Relaxation rate of a birth–death process with cooperatively repressed production

A count n = 0, 1, 2, … rises by one at rate b(n) = 0.25n(n − 1) + 100/(n² + 36) (pairwise autocatalysis + cooperatively repressed production) and falls by one at rate d(n) = 0.5n(n + 2) + 20n/(n² + 4) (recombination with an excess partner + substrate-inhibited removal). Bound the generator's gap Δ, with no cut-off on n.

Bounds are rounded outwards (lower ones down, upper ones up), and the constant B in Hardy's inequality is rounded up. Percentages come from the printed bounds.

For any observable f, the differences f(n+1) − f(n) decay under a tridiagonal matrix whose row n is −d(n), a(n) = b(n) + d(n+1), −b(n+1). Constants drop out, so its lowest level is Δ. A positive trial vector with successive ratios v(n) gives Chen's Barta-type bound Δ ≥ inf κ(n), κ = a(n) − d(n)/v(n−1) − b(n+1)v(n).
With v = 1, κ = (n⁹ + 7n⁸ + 98n⁷ + 462n⁶ + 3181n⁵ + 8603n⁴ + 24352n³ + 14688n² + 30768n + 297040)/[2(n² + 2n + 5)(n² + 2n + 37)(n² + 4)(n² + 36)], and runs 5.58, 237/74, 280/117, 314/117, 3.23, 3.80, …. Its least value is at n = 2, so Δ ≥ 280/117.
With v = 3/2, κ runs 4.22, 785/222, 551/156, 997/234, 5.25, 6.34, …. Its least value is at n = 2, so Δ ≥ 551/156.

From π(n+1)/π(n) = b(n)/d(n+1), the equilibrium π runs 0.586, 0.296, 0.089, 0.022, 0.0051, …, with median 0. Hardy's inequality gives Δ ≥ 1/(4B), where B is the largest product of a tail's probability and the resistance Σ1/(πb) between it and the median. From the unrounded π, the largest is 0.414 × 0.614 for n ≥ 1. So Δ ≥ 1/(4 × 0.255) ≥ 0.980.

To force κ ≥ x, take p(n) = b(n+1)v(n) from the pivots p(n) = a(n) − x − b(n)d(n)/p(n−1). Long values of b, d and a are shown to five digits, but used unrounded:
n | b | d | a | p at x = 4, rounded down | at 4.2, up
0 | 25/9 | 0 | 149/18 | 4.27 | 4.08
1 | 100/37 | 5.5 | 433/37 | 4.22 | 3.86
2 | 3 | 9 | 393/26 | 4.71 | 3.93
3 | 67/18 | 315/26 | 355/18 | 6.14 | 4.05
4 | 64/13 | 16 | 25.871 | – | 2.23
5 | 405/61 | 1215/58 | 2052/61 | – | −32.9
As p(3) ≥ (6/5)b(4), continue with v = 6/5. Then κ(4 + j) − 4 is at least a ratio of polynomials with no negative coefficient, so Δ ≥ 4. The pivot −32.9 shows that a finite block has a level at or below 4.2, so Δ ≤ 4.2.

The same two tests, with x optimized:
pivots kept | tail v | Δ ≥ | Δ ≤ | width over the best upper bound | seconds
2 | 14/9 | 3.539 | 5.78 | 55% | 0.4
4 | 10/9 | 4.077 | 4.40 | 7.9% | 0.4
6 | 1 | 4.0993 | 4.153 | 1.3% | 0.4
8 | 1 | 4.10099 | 4.1099 | 0.22% | 0.4
10 | 1 | 4.10165 | 4.1031 | 0.035% | 0.4
12 | 1 | 4.10177 | 4.10201 | 0.0059% | 0.4
14 | 1 | 4.10179 | 4.10184 | 0.0012% | 0.4

So 4.10179 ≤ Δ ≤ 4.10184, a width of 0.0012% of the upper bound. Hardy reaches 24% of that bound, and v = 3/2 reaches 86%. The test function n has ⟨b⟩/Var n ≈ 2.81/0.655, about 1.05 times that bound (uncertified).